Moment hierarchy for the spin-5/2 Heisenberg model on a 1/5-depleted body-centred cubic lattice, J = (1, 1)

Spins 5/2 sit on an infinite body-centred cubic lattice with 1/5 of its sites removed. Its 3D cell has four sites (A1 to A4), and A2(1,0,0) is A2 shifted by (1,0,0) cells. Each cell's twelve bonds form two symmetry classes:
class 1, J₁ = 1: A1–A2, A1–A2(1,0,0), A1–A4, A1–A4(1,0,0), A2–A3, A2–A3(−1,0,0), A3–A4, A3–A4(1,0,0) (making one-dimensional strands)
class 2, J₂ = 1: A1–A3(0,−1,0), A1–A3(1,−1,0), A2–A4(0,0,−1), A2–A4(−1,0,−1) (making chains)
H = Σ J Sᵢ·Sⱼ counts each bond once, with ħ = 1. Bound the ground-state energy per site, e.

Bounds and proved ranges are rounded outwards (lower ends down, upper ends up), and a tiny safety margin can shift even round values. Gaps and percentages come from the printed numbers.

Let c₁, c₂ be the means of ⟨S·S⟩ over each class. Then e = 2c₁ + c₂. Squares give a first bound. Their four-spin terms cancel by S×S = iS, and an unbonded pair is given its extreme S·S.
Let S be A1's spin, and L₁ the sum over A2, A2(1,0,0), A4, A4(1,0,0) and L₂ the sum over A3(0,−1,0), A3(1,−1,0). For U = −16S − 2.5 L₁ − 2.5 L₂ + iS×(L₁ + L₂) and V = 40 + S·(L₁ + L₂),
  0 ≤ U†·U + V² = 3840 + 186S·L₁ + 186S·L₂ + 15L₁² + 30L₁·L₂ + 15L₂².
On average S·L₁ = 4c₁, S·L₂ = 2c₂, L₁² ≤ 110, L₁·L₂ ≤ 50 and L₂² ≤ 30, so 744c₁ + 372c₂ ≥ −7440.
Multiplying by 0.002688 gives e ≥ −19.99872 + R, with the remainder R = 0.00013 c₁ + 0.00007 c₂ (rounded away from zero). Since c₁ ≥ −35/4 and c₂ ≥ −35/4, R ≥ −0.00175. So e ≥ −20.0005.

Any state bounds e from above. These repeat a unit along the given cell vectors, perhaps with commuting or disjoint gates on top, so that interval arithmetic can evaluate them on the infinite lattice.
optimized unit | repeated by | e ≤
eight unentangled spins | (1,0,0) (1,−1,1) (0,1,1) | −18.75 + 10⁻⁶
eight spins with 24 commuting gates exp(−iθSᶻSᶻ), one a bond, in local axes | (1,0,0) (1,−1,1) (0,1,1) | −19.3852
four 6-site clusters | (3,0,0) (1,−1,1) (0,1,1) | −19.0514
four 6-site clusters joined by twelve 2-site gates | (3,0,0) (1,−1,1) (0,1,1) | −19.1729

The matrix ⟨P†Q⟩ over any list of operators is positive semidefinite in every state. A ground state averaged over symmetries keeps its energy, so entries can be equated under translations and 8 point operations, and many vanish or coincide by spin symmetries and time reversal. Optimizing over the remaining entries, or moments, is a semidefinite program, whose dual certificate is verified in interval arithmetic. The list is centred on A1, with 1 included, and reach is the sum of an operator's sites' distances from the centre, in bonds. For example, with A1, A2, A3(0,−1,0) as sites 0 to 2, the matrix's real part, summed over components, includes
P \ Q | S₀ | S₁ | S₂ | iS₀×S₁ | iS₀×S₂
S₀ | 35/4 | c₁ | c₂ | −c₁ | −c₂
S₁ | c₁ | 35/4 | ⟨S₁·S₂⟩ | c₁ | 0
S₂ | c₂ | ⟨S₁·S₂⟩ | 35/4 | 0 | c₂
iS₀×S₁ | −c₁ | c₁ | 0 | 1225/16 − c₁ − ⟨(S₀·S₁)²⟩ | (35/4)⟨S₁·S₂⟩ − Re⟨(S₀·S₁)(S₀·S₂)⟩
iS₀×S₂ | −c₂ | 0 | c₂ | (35/4)⟨S₁·S₂⟩ − Re⟨(S₀·S₁)(S₀·S₂)⟩ | 1225/16 − c₂ − ⟨(S₀·S₂)²⟩

rung | operators added (how many) | moments | e ≥ | relative gap to −19.3852 | uncertified c₁, c₂ | seconds
1 | Sᵢ to reach 1 (7) | 9 | −26.2501 | 35% | −8.75, −8.75 | <0.1
2 | Sᵢ to reach 2 (24) | 46 | −26.2501 | 35% | −8.75, −8.75 | <0.1
3 | Sᵢ·Sⱼ on bonds to reach 1 (6) | 57 | −26.2501 | 35% | −8.75, −8.75 | <0.1
4 | Sᵢ×Sⱼ on bonds to reach 3 (36) | 290 | −19.8728 | 2.5% | −6.63, −6.62 | <0.1
5 | rank-2 SᵢSⱼ on bonds to reach 1 (6) | 290 | −19.8728 | 2.5% | −6.63, −6.62 | <0.1
6 | products of spins two steps apart to reach 2 (96) | 1192 | −19.6471 | 1.4% | −6.56, −6.53 | 0.8
7 | three-spin products to reach 2 (60) | 1339 | −19.6413 | 1.3% | −6.56, −6.52 | 1
8 | Sᵢ to reach 4 (129); Sᵢ·Sⱼ on bonds to reach 3 (36); rank-2 SᵢSⱼ on bonds to reach 3 (36) | 3769 | −19.5679 | 0.94% | −6.53, −6.50 | 12
Rank 2 is the symmetric traceless part of the tensor product, and pairs two steps apart get all three products. Three-spin products live on connected triples, as Sᵢ(Sⱼ·Sₖ) and Sᵢ·(Sⱼ×Sₖ). The levels of a two-arm star require 2c₂ ≥ −15, but rungs 1, 2 and 3 have −17.50, −17.50 and −17.50. Rung 4 has −13.24. Here and below, a list inherits the bound of any list that it contains, where that is higher than its own solve gave.

Starting from rung 7's −19.6413, each group of operators is either dropped or extended by one shell, and the extensions' gains were used to choose rung 8:
operators | e ≥ if dropped | next reach (how many) | moments | e ≥ if extended
Sᵢ | −19.9551 | 3 (62) | 1939 | −19.6227
Sᵢ·Sⱼ on bonds | −19.6584 | 3 (36) | 1630 | −19.6412
Sᵢ×Sⱼ on bonds | −19.7136 | not run | – | –
rank-2 SᵢSⱼ on bonds | −19.6414 | 3 (36) | 1630 | −19.6413
products of spins two steps apart | −19.7616 | not run | – | –
three-spin products | −19.6471 | not run | – | –
Dropping Sᵢ costs most, 0.3138 or 123% of that rung's gap. Of the extensions that were run, that of Sᵢ gains most, 0.0186 or 7.3% of that rung's gap. Adding Sᵢ×Sⱼ on bonds gained 6.3773 at first, but only 0.0723 of that is lost by dropping them now.

Rung 8 raises the −20.0005 worked out above to −19.5679, with a separate certificate that isn't printed. So −19.5679 ≤ e ≤ −19.3852, which is 0.6352 to 0.8179 below the unentangled state's −18.75. Quantum Monte Carlo on 1440 sites at temperature 1/20 gives an uncertified −19.5000 ± 0.0044, 37% of the way from the lower bound to the upper. Minimizing and maximizing a mean under rung 7 and e ≤ −19.3852 bounds it too.
symmetry-averaged mean | rung 8, uncertified | best trial state | proved range
c₁ | −6.533 | −6.462 | −6.710 to −6.254
c₂ | −6.501 | −6.462 | −6.877 to −5.965
S·S on A1–A3 (2 steps) | 6.162 | not run | ≥ 5.713
S·S on A1–A1(1,0,0) (2 steps) | 6.110 | not run | ≥ 5.682
S·S on A1–A1(0,1,0) (3 steps) | −6.012 | not run | −6.590 to −5.288
S·S on A1–A1(0,0,1) (3 steps) | −5.978 | not run | −6.615 to −5.042
S·S on A1–A3(1,−1,1) (4 steps) | 5.964 | not run | not run

At other values of J₂, rung 7 and a state with commuting gates, its repeating unit and angles chosen afresh for each row, give these bounds, beside the rung's uncertified means:
J₂ | e ≥ | e ≤ | relative gap | c₁ | c₂ | S·S on A1–A3
0.25 | −14.9111 | −14.6485 | 1.8% | −6.71 | −5.95 | 6.24
0.5 | −16.4403 | −16.1985 | 1.5% | −6.66 | −6.25 | 6.23
0.75 | −18.0239 | −17.7799 | 1.4% | −6.61 | −6.41 | 6.20
1.25 | −21.2830 | −21.0093 | 1.3% | −6.51 | −6.61 | 6.15
1.5 | −22.9430 | −22.6481 | 1.3% | −6.47 | −6.67 | 6.12
2 | −26.3046 | −25.9591 | 1.3% | −6.38 | −6.77 | 6.06